Barta's bound for the XXZ model on a 20-site fragment of the square lattice

For 20 spins 1/2, H = Σ (SᵢˣSⱼˣ + SᵢʸSⱼʸ + 0.5 SᵢᶻSⱼᶻ) over 30 bonds: the path 5–6–…–10, the path 11–12–…–16, 1–2, 1–6, 2–3, 2–7, 3–4, 3–8, 4–9, 5–11, 6–12, 7–13, 8–14, 9–15, 10–16, 12–17, 13–18, 14–19, 15–20, 17–18, 18–19, 19–20. Bound the lowest energy E with total Sᶻ = 0, and the step from E to the lowest energy with Sᶻ = 1.

Bounds are rounded outwards (lower ones down, upper ones up) unless marked “about”, and the stars' minima are rounded down. Errors and the step's range come from the printed bounds.

Rotating the sublattice {1,3,5,7,9,12,14,16,18,20} by π about z (Marshall) makes every exchange element −1/2, so E ≥ min Hψ/ψ for any ψ > 0 on the 184,756 configurations with 10 spins down. If a counts antiparallel bonds, ψ = 1 has Hψ/ψ = 3.75 − 0.75a. As a is at most 30 and averages 30×2×10×10/(20×19) = 300/19, −18.75 ≤ E ≤ −8.092.

Take ψ = tᵃ with t = 1.22. Exchanging an antiparallel bond's spins adds −½t^(the change in a) to the diagonal energy. The worst configuration at 14 of the 25 values of a:
a | configurations | down spins of the worst | Hψ/ψ
30 | 2 | {2,4,6,8,10,11,13,15,17,19} | −3.75 − ½(2t⁻² + 4t⁻³ + 10t⁻⁴ + 4t⁻⁵ + 10t⁻⁶) ≥ −10.037
27 | 8 | {2,3,6,8,10,11,13,15,17,19} | −3 − ½(t³ + t⁻¹ + 4t⁻² + 3t⁻³ + 10t⁻⁴ + 2t⁻⁵ + 6t⁻⁶) ≥ −10.025
25 | 96 | {1,4,7,8,10,11,13,15,17,19} | −2.5 − ½(t² + t + 2 + 3t⁻¹ + 4t⁻² + 3t⁻³ + 8t⁻⁴ + t⁻⁵ + 2t⁻⁶) ≥ −10.548
23 | 608 | {1,4,6,7,8,10,11,15,17,19} | −2 − ½(t⁴ + 2t + 2 + 3t⁻¹ + 6t⁻² + 2t⁻³ + 6t⁻⁴ + t⁻⁶) ≥ −10.630
22 | 2134 | {2,4,6,7,10,11,14,15,17,19} | −1.75 − ½(4t² + 2 + 4t⁻¹ + 12t⁻²) ≥ −11.398
21 | 3456 | {2,3,6,7,10,11,14,15,17,19} | −1.5 − ½(2t² + 2t + 5 + 3t⁻¹ + 9t⁻²) ≥ −10.962
19 | 11,688 | {2,3,5,6,10,12,14,15,17,19} | −1 − ½(4t² + 4t + 6 + 2t⁻¹ + 3t⁻²) ≥ −11.245
17 | 25,168 | {1,4…8,14,16,17,19} | −0.5 − ½(t⁴ + 5t² + 4t + 5 + 2t⁻¹) ≥ −11.089
15 | 29,216 | {1,4,5,6,9,12,14,15,17,19} | −½(t⁶ + 2t³ + 6t² + t + 4 + t⁻¹) ≥ −10.950
13 | 15,840 | {2,3,5,7,8,13,14,15,16,18} | 0.5 − ½(t⁶ + 2t⁴ + 3t³ + 3t² + t + 3) ≥ −10.431
11 | 4680 | {3,4,8,9,11…15,17} | 1 − ½(t⁶ + t⁵ + 3t⁴ + 4t² + 2t) ≥ −9.520
9 | 688 | {3,4,5,6,8…12,17} | 1.5 − ½(2t⁶ + 2t⁴ + t³ + 4t²) ≥ −7.898
7 | 72 | {1,2,5,6,7,10,11,12,13,16} | 2 − ½(t⁶ + 5t⁴ + t³) ≥ −6.095
4 | 2 | {1,2,5,6,7,11,12,13,17,18} | 2.75 − ½(2t⁶ + 2t⁴) ≥ −2.763
The other values of a give at least −11.371, so E ≥ −11.398. Raising t worsens the row a = 19, and lowering it a = 22. Numerically, those values of a hold 13% and 11% of the true state's weight.

For comparison, a star of d bonds with Sᶻ = m has its lowest level at −Δ/4 − ½√((d+1)²/4 + (Δ² − 1)m²) if |m| ≤ (d − 1)/2, where Δ = 0.5 is the zz coupling. Its polarized states, at Δd/4, lie higher. H is the sum of the stars of 2, 3 and 4 bonds around {1,3,5,7,9,12,14,16,18,20}, with the minima −0.125 − ½√(1.5² − 0.75×0.5²), −0.125 − 4/4 and −0.125 − ½√(2.5² − 0.75×0.5²), so E ≥ −4×0.844 − 2×1.125 − 4×1.357 = −11.054.

The eigenvector certifies −9.77574 ≤ E ≤ −9.77573. Barta's and Rayleigh's bounds, each optimized, with parameters counted after symmetry and errors relative to that upper end:
  tᵃ (1 parameter, 0.4 s): −11.383 (16%) and −9.384 (4.0%)
  a factor per bond (10 parameters, 0.7 s): −10.826 (11%) and −9.533 (2.5%)
  + pairs at distance 2 (22 parameters, 1 s): −10.436 (6.8%) and −9.698 (0.80%)
  + all pairs (50 parameters, 3 s): −10.195 (4.3%) and −9.748 (0.28%)
Rayleigh's best t is about 1.263, and at its unrounded value Barta's bound is about −12.1.

With 9 spins down, such functions give [−10.023, −9.574]. So by them alone the step lies between −10.023 + 9.748 = −0.275 and −9.574 + 10.195 = 0.621, which doesn't even show its sign. That sector's eigenvector certifies [−9.59541, −9.59540], and the two eigenvectors narrow the difference to [0.18032, 0.18034].